Ground-state bootstrap of coupled anharmonic modes

On the whole of ℝ², with ħ = 1, H = ½(p_x² + p_y²) + V and
  V = 0.5x² + 0.5x⁴ + 0.5y² + 0.25y⁴ + 0.1x + 0.25xy.
Bound the ground energy E₀ on both sides.

Bounds, including derived ones, are rounded outwards (lower ones down, upper ones up). Widths and growth factors come from the printed numbers, and keep two significant digits.

The partial derivatives of V are
  V_x = 2x³ + x + 0.25y + 0.1
  V_y = y³ + 0.25x + y
Stationarity, ⟨[H, O]⟩ = 0, gives
  O = xp_x: ⟨p_x²⟩ = 2⟨x⁴⟩ + ⟨x²⟩ + 0.25⟨xy⟩ + 0.1⟨x⟩
  O = yp_y: ⟨p_y²⟩ = ⟨y⁴⟩ + 0.25⟨xy⟩ + ⟨y²⟩
  O = p_x: 2⟨x³⟩ + ⟨x⟩ + 0.25⟨y⟩ + 0.1 = 0
  O = p_y: ⟨y³⟩ + 0.25⟨x⟩ + ⟨y⟩ = 0
So E₀ = ⟨ε⟩, with ε = 1.5x⁴ + 0.75y⁴ + x² + 0.5xy + y² + 0.15x.

Every state has ⟨O†O⟩ ≥ 0, and the ground state also has ⟨O†[H, O]⟩ ≥ 0, as O cannot lower its energy. For O = ∂_x + W, with a polynomial W, these are ⟨P⟩ ≥ 0 and ⟨N⟩ ≥ 0, where
  P = xV_x + W² − W_x, N = ½V_xx − 2WV_x + 0.5|∇W|², and likewise in the other variables.

From below:
  O = ∂_x + 0.1 + 1.3x + 0.1y: P₁ = 2x⁴ + 2.69x² + 0.51xy + 0.01y² + 0.36x + 0.02y − 1.29
  O = ∂_y + 0.1x + 1.2y: P₂ = y⁴ + 0.01x² + 0.49xy + 2.44y² − 1.2
  ε − 0.5P₁ − 0.5P₂ = 0.5x⁴ + 0.25y⁴ − 0.35x² − 0.225y² − 0.03x − 0.01y + 1.245
This equals 1.1 + vᵀGv, where the positive pivots of G's Gaussian elimination show that it is a sum of squares:
  v = (y², x², y, x, 1), G = [0.25, 0, 0, 0, −0.12; 0, 0.5, 0, 0, −0.19; 0, 0, 0.015, 0, −0.005; 0, 0, 0, 0.03, −0.015; −0.12, −0.19, −0.005, −0.015, 0.145], pivots ≈ 0.25, 0.50, 0.015, 0.030, 0.0060
Hence E₀ ≥ 1.1.

From above:
  O = ∂_x + 2x: N₃ = −8x⁴ − x² − xy − 0.4x + 2.5
  O = ∂_y + 1.6y: N₄ = −3.2y⁴ − 0.8xy − 1.7y² + 1.78
  −ε − 0.27N₃ − 0.35N₄ + 0.02V_x = 0.66x⁴ + 0.37y⁴ + 0.04x³ − 0.73x² + 0.05xy − 0.405y² − 0.022x + 0.005y − 1.296
This equals −1.65 + vᵀGv:
  v = (y², x², y, x, 1), G = [0.37, 0, 0, 0, −0.217; 0, 0.66, 0, 0.02, −0.379; 0, 0, 0.029, 0.025, 0.0025; 0, 0.02, 0.025, 0.028, −0.011; −0.217, −0.379, 0.0025, −0.011, 0.354], pivots ≈ 0.37, 0.66, 0.029, 0.0058, 0.0084
Hence E₀ ≤ 1.65.

Give weight 1 to x and y and weight 2 to each momentum. Both conditions, for all O up to a total weight, and stationarity, for products of two such O, form a semidefinite program in the moments. Its least and greatest ⟨H⟩ bound E₀, and its duals are checked exactly. The width between the bounds is relative to the zero-point energy, E₀ − min V ≈ 1.32.

constraints | free moments | lower | upper | width | seconds
⟨V⟩ with position moments only | 14 | −0.0053 | none | — | 0.02
weight 2, without ⟨O†[H, O]⟩ ≥ 0 | 11 | 1.13 | none | — | 0.02
weight 2 (8 operators) | 17 | 1.13 | 1.61 | 0.36 | 0.05
weight 3 (16 operators) | 35 | 1.31200 | 1.327 | 0.011 | 0.1
weight 4 (30 operators) | 52 | 1.3129668 | 1.31311 | 1.1×10⁻⁴ | 0.4
weight 5 (50 operators) | 85 | 1.31296990 | 1.31297000 | 7.6×10⁻⁸ | 2

Trial states give E₀ ≤ 1.3153 (Hartree product) and E₀ ≤ 1.31296992 (44 oscillator states a variable). The bootstrap's upper bound passes the first at weight 4.

With constraints left out at weight 4, each bound's distance from the opposite end of the best interval, [1.31296990, 1.31296992], grows by the factor in brackets:

restriction | lower | upper
momenta appear in no product | 1.3096 (×1100) | 1.60 (×2000)
no product of two momenta | 1.312944 (×8.3) | 1.31312 (×1.1)
⟨O†O⟩ only without momenta | 1.16 (×49000) | 1.342 (×210)
⟨O†[H, O]⟩ ≥ 0 only to weight 3, stationarity kept | 1.31202 (×300) | 1.327 (×100)
no O of weight 4 acts on y | 1.31265 (×100) | 1.3179 (×35)

The same constraints bound other means. The further columns are uncertified.

mean of | certified at weight 4 | a loose optimum at weight 2, without ⟨O†[H, O]⟩ ≥ 0 | Hartree product state
x | [−0.03797, −0.03782] | −0.031 | −0.038
y | [0.004735, 0.004816] | 0.0034 | 0.0048
x² | [0.30773, 0.30802] | 0.38 | 0.31
y² | [0.35605, 0.35625] | 0.42 | 0.35
xy | [−0.01812, −0.01804] | −0.032 | −0.00018
x⁴ | [0.26362, 0.26388] | 0.15 | 0.26
p_x² | [0.82694, 0.82717] | 0.66 | 0.83

The covariance of x and y is in [−0.01795, −0.01785], so they are anticorrelated. The variance of x is at least 0.306, so the dipole sum rule makes its polarizability at least 4 × 0.306² ≥ 0.374. The harmonic approximation min V + ½Σω, with min V ≈ −0.0053 and ω ≈ 0.88, 1.13, gives 0.9997, which is provably too low.